CH₃ torsion in dichloro(methoxy)methane: the A–E splitting

The CH₃ group of dichloro(methoxy)methane (SMILES COC(Cl)Cl), with the dihedral H–C–O–C near 45°, turns about its C–O bond. In cm⁻¹, on 2π-periodic functions,

H = −5.3 d²/dφ² + V, V = 685(1 − cos 3φ)/2 − 10(1 − cos 6φ)/2.

V was fitted to MP2/def2-TZVP energies along a relaxed scan, and F = 5.3 comes from the reduced moment of inertia; the rounded numbers define H.

H mixes the waves exp(imφ) only within a class of m modulo 3. Let E_A and E_E be the lowest levels for m ≡ 0 and m ≡ 1, and bound δ = E_E − E_A. All claims are about this model, not about experiment.

Bounds, including derived ones, are rounded outwards (lower ones down, upper ones up). Widths, ratios and the difference of two Ritz values come from the printed numbers.

With c = cos 3φ, V = 332.5 − 342.5c + 10c² ≥ 0. The positive function exp(bc) has local energy Hψ/ψ = V + 47.7(bc − b²(1 − c²)). At b = 1.7 that is 194.647 − 261.41c + 147.853c², least at c = 0.884, so by Barta's inequality both levels are at least 79.10.

In plane waves the diagonal is 5.3m² + 337.5, and m is coupled to m ± 3 by −171.25 and to m ± 6 by 2.5. For E_E keep the 5 waves m = −5, −2, 1, 4, 7, whose diagonal entries are 470, 358.7, 342.8, 422.3, 597.2. The lowest eigenvector of this block is about (0.254, 0.574, 0.655, 0.400, 0.132), and gives E_E ≤ 89.4.

Since V ≥ 0 and E_E ≤ 89.4, on the omitted waves H − E_E is at least the diagonal matrix 5.3m² − 89.4, which is 249.8 at m = −8, 440.6 at m = 10, 551.9 at m = −11 and 806.3 at m = 13, and larger beyond. Eliminating them (a Schur complement) therefore takes at most Σₘ H_am H_mb/(5.3m² − 89.4) from the block, as a matrix in a and b. The corners lose 171.25²/249.8 + 2.5²/551.9 = 117.41 at m = −5 and 171.25²/440.6 + 2.5²/806.3 = 66.568 at m = 7; the off-diagonal entries beside them lose −1.71 and −0.972, and the diagonal loses 0.0250 at m = −2 and 0.0142 at m = 4. With 78.1 subtracted from its diagonal, the lowered block has the positive pivots 274.5, 175.9, 100.9, 61.67, 5.1. So E_E ≥ 78.1.

Keeping more waves of least |m| in each class gives:

waves | E_A | E_E | δ | width/final δ | time
1 | ≤ 337.5 | ≤ 342.9 | no bound | – | 1 ms
3 | [−138, 120] | [−2671, 123] | [−2791, 261] | 6800000 | 7 ms
5 | [81.53, 88.32] | [78.1, 89.4] | [−11, 8] | 42000 | 20 ms
7 | [85.05, 85.26] | [84.97, 85.35] | [−0.29, 0.30] | 1300 | 30 ms
9 | [85.1175, 85.1206] | [85.1169, 85.1239] | [−0.004, 0.007] | 24 | 50 ms
11 | [85.118254, 85.118277] | [85.118696, 85.118761] | [0.000419, 0.000507] | 0.20 | 70 ms
13 | [85.118257902, 85.118257984] | [85.11870869, 85.11870899] | [0.00045070, 0.00045109] | 0.00087 | 90 ms
15 | [85.1182579131, 85.1182579133] | [85.1187087365, 85.1187087373] | [0.0004508232, 0.0004508242] | 2.2×10⁻⁶ | 100 ms

With 1 wave the omitted floor, 47.7 at |m| = 3, is not above the rounded upper bound 337.5, so E_A has no Schur bound. Barta's bound misses E_A by 6.0, or 13000 times δ, and the Schur bound overtakes it with 5 waves. The two levels' brackets separate with 11 waves. The difference of two Ritz values is no bound: with 9 waves it is 0.0033. For dichloro(methoxy)methane the splitting is 13.515 to 13.516 MHz, 8.51×10⁻⁵ of the free rotor's value 5.3 cm⁻¹.

Changing one thing at a time:

change | waves | E_A | δ | lower end/0.0004508232
CD₃ (F = 2.71) | 19 | [61.415, 61.416] | [9.779×10⁻⁷, 9.781×10⁻⁷] | 0.00217
CT₃ (F = 1.85) | 23 | [50.936, 50.937] | [1.082×10⁻⁸, 1.083×10⁻⁸] | 2.40×10⁻⁵
cos 6φ term dropped | 15 | [87.289, 87.290] | [0.000413520, 0.000413525] | 0.917
coefficient 685 lowered to 580 | 13 | [77.743, 77.744] | [0.001330, 0.001331] | 2.95
coefficient 685 raised to 790 | 15 | [91.928, 91.929] | [0.0001639, 0.0001640] | 0.364

Without the term in cos 6φ H is Mathieu's operator with q = 685/47.7 ≈ 14.3606. The deep-well formula 286.2·√(2/π)·q^(3/4)·exp(−4√q) gives 0.0004399, which is 1.06 times the certified 0.000413520.

Gaps and ratios use the printed bounds unless stated. Intermediate decimals and uncertified values are each rounded from full precision. The final splitting is the row with 15 waves.